The lowest band of a two-dimensional electron in a reversing magnetic field

H = −∂²/∂x² + (−i∂/∂y − A(x))² + V(x) acts in the continuum plane. The field B = A′ is −2 for x < 0, −0.5 for 0 < x < 1, 0 for 1 < x < 3 and 1 for x > 3, and A(0) = 0. V is 0.5 for 0 < x < 1, and otherwise 0. Enclose E, the bottom of the spectrum.

Bounds are rounded outwards (lower ones down, upper ones up), and the least values of G and the parabolas' minima are rounded down. Gaps come from the printed numbers.

Here A = −2x, −½x, −0.5 and x − 3.5 in turn. For ψ = e^(iky)f(x), the potential for f is (A − k)² + V, with lowest level E(k). The commutator of the two velocities gives H ≥ −B + V ≥ −1. Dropping the field altogether gives 0.

From above, take f = 5 + 4x − x² on −1 < x < 5, and 0 elsewhere.
x | ∫f² | ∫f′² | ∫Af² | ∫A²f²
−1 to 0 | 46/5 | 76/3 | 73/15 | 424/105
0 to 1 | 226/5 | 28/3 | −259/20 | 321/70
1 to 3 | 752/5 | 8/3 | −376/5 | 188/5
3 to 5 | 272/5 | 104/3 | 56/15 | 332/35
The best k is ⟨A⟩ ≈ −0.3069, with energy 0.2778 + 0.2149 − 0.0942 + 0.0872 (the last from V), so E ≤ 0.486.

At k = −0.4, for any continuous F, expanding ∫(f′ + Ff)² ≥ 0 bounds E(k) by the least of G = F′ − F² + (A + 0.4)² + V.
x | F | G | least
below 0 | −1 + 1.4x | 0.56 + 1.2x + 2.04x² | 0.383
0 to 0.25 | −1 + 0.72x | 0.38 + 1.04x − 0.2684x² | 0.380
0.25 to 0.5 | −0.94 + 0.48x | 0.2564 + 0.5024x + 0.0196x² | 0.383
0.5 to 0.75 | −0.86 + 0.32x | 0.2404 + 0.1504x + 0.1476x² | 0.352
0.75 to 1 | −0.8 + 0.24x | 0.26 − 0.016x + 0.1924x² | 0.356
1 to 1.25 | −1.24 + 0.68x | −0.8476 + 1.6864x − 0.4624x² | 0.376
1.25 to 1.5 | −1.04 + 0.52x | −0.5516 + 1.0816x − 0.2704x² | 0.377
1.5 to 1.75 | −0.92 + 0.44x | −0.3964 + 0.8096x − 0.1936x² | 0.382
1.75 to 2 | −0.85 + 0.4x | −0.3125 + 0.68x − 0.16x² | 0.387
2 to 2.25 | −0.77 + 0.36x | −0.2229 + 0.5544x − 0.1296x² | 0.367
2.25 to 2.5 | −0.77 + 0.36x | −0.2229 + 0.5544x − 0.1296x² | 0.353
2.5 to 2.75 | −0.87 + 0.4x | −0.3469 + 0.696x − 0.16x² | 0.357
2.75 to 3 | −1.09 + 0.48x | −0.6981 + 1.0464x − 0.2304x² | 0.367
3 to 3.25 | −1.45 + 0.6x | 8.1075 − 4.46x + 0.64x² | 0.372
3.25 to 3.5 | −1.58 + 0.64x | 7.7536 − 4.1776x + 0.5904x² | 0.364
3.5 to 3.75 | −1.58 + 0.64x | 7.7536 − 4.1776x + 0.5904x² | 0.363
3.75 to 4 | −1.43 + 0.6x | 8.1651 − 4.484x + 0.64x² | 0.350
above 4 | −2.63 + 0.9x | 3.5931 − 1.466x + 0.19x² | 0.769
So E(−0.4) ≥ 0.350, against an uncertified estimate of 0.414.

Outside −4.5 ≤ k ≤ 4, |A − k| ≥ 4 for 0 ≤ x ≤ 3. Any zero of A − k then has 2.5 magnetic lengths of uniform field on each side. Cut out with Neumann ends, that oscillator starts above 0.98|B|, and the potential is higher everywhere else, so E(k) ≥ 0.98. In between, E(k) − k² is a minimum of functions linear in k, so it's concave and lies above its chords. Fine step potentials bound E(k) at each node:
k | E(k) ≥ | parabola below E back to the last node (rounded) | its minimum
−4.5 | 16.822 | – | –
−1 | 0.779 | k² + 0.9163k + 0.6953 | 0.779 at −1
−0.4 | 0.413 | k² + 0.7900k + 0.5690 | 0.413 at −0.4
−0.3 | 0.414 | k² + 0.7100k + 0.5370 | 0.410 at −0.36
0 | 0.509 | k² + 0.6167k + 0.5090 | 0.414 at −0.3
1 | 0.973 | k² − 0.5360k + 0.5090 | 0.437 at 0.27
2.5 | 0.999 | k² − 3.4827k + 3.4557 | 0.423 at 1.74
4 | 0.999 | k² − 6.5000k + 10.9990 | 0.436 at 3.25
The weakest stretch, −0.4 to −0.3, gives E ≥ 0.410.

Finite elements at k = −0.356 give E ≤ 0.412074. Adding nodes where the bound is weakest, with each E(k) bounded to five places:
nodes | weakest k | lower | gap/max abs(B) | seconds
2 | 0.68 | −11 | 5.7 | 0.9
4 | −0.31 | −0.8 | 0.61 | 1
7 | −0.32 | 0.4072 | 0.0024 | 2
10 | −0.36 | 0.412049 | 1.3e-5 | 3
With 10 nodes, the parabolas stay above the unrounded upper bound outside [−0.4, −0.35], so any minimizing k lies there.

At k = −0.356, ⟨x⟩ ≈ 2.13, ⟨(A − k)²⟩ ≈ 0.0963 and E″ ≈ 1.7, and the regions hold 0.0168, 0.1177, 0.6639 and 0.2016 of the state (uncertified). The band dips at least 0.587 below the bulk Landau level 1.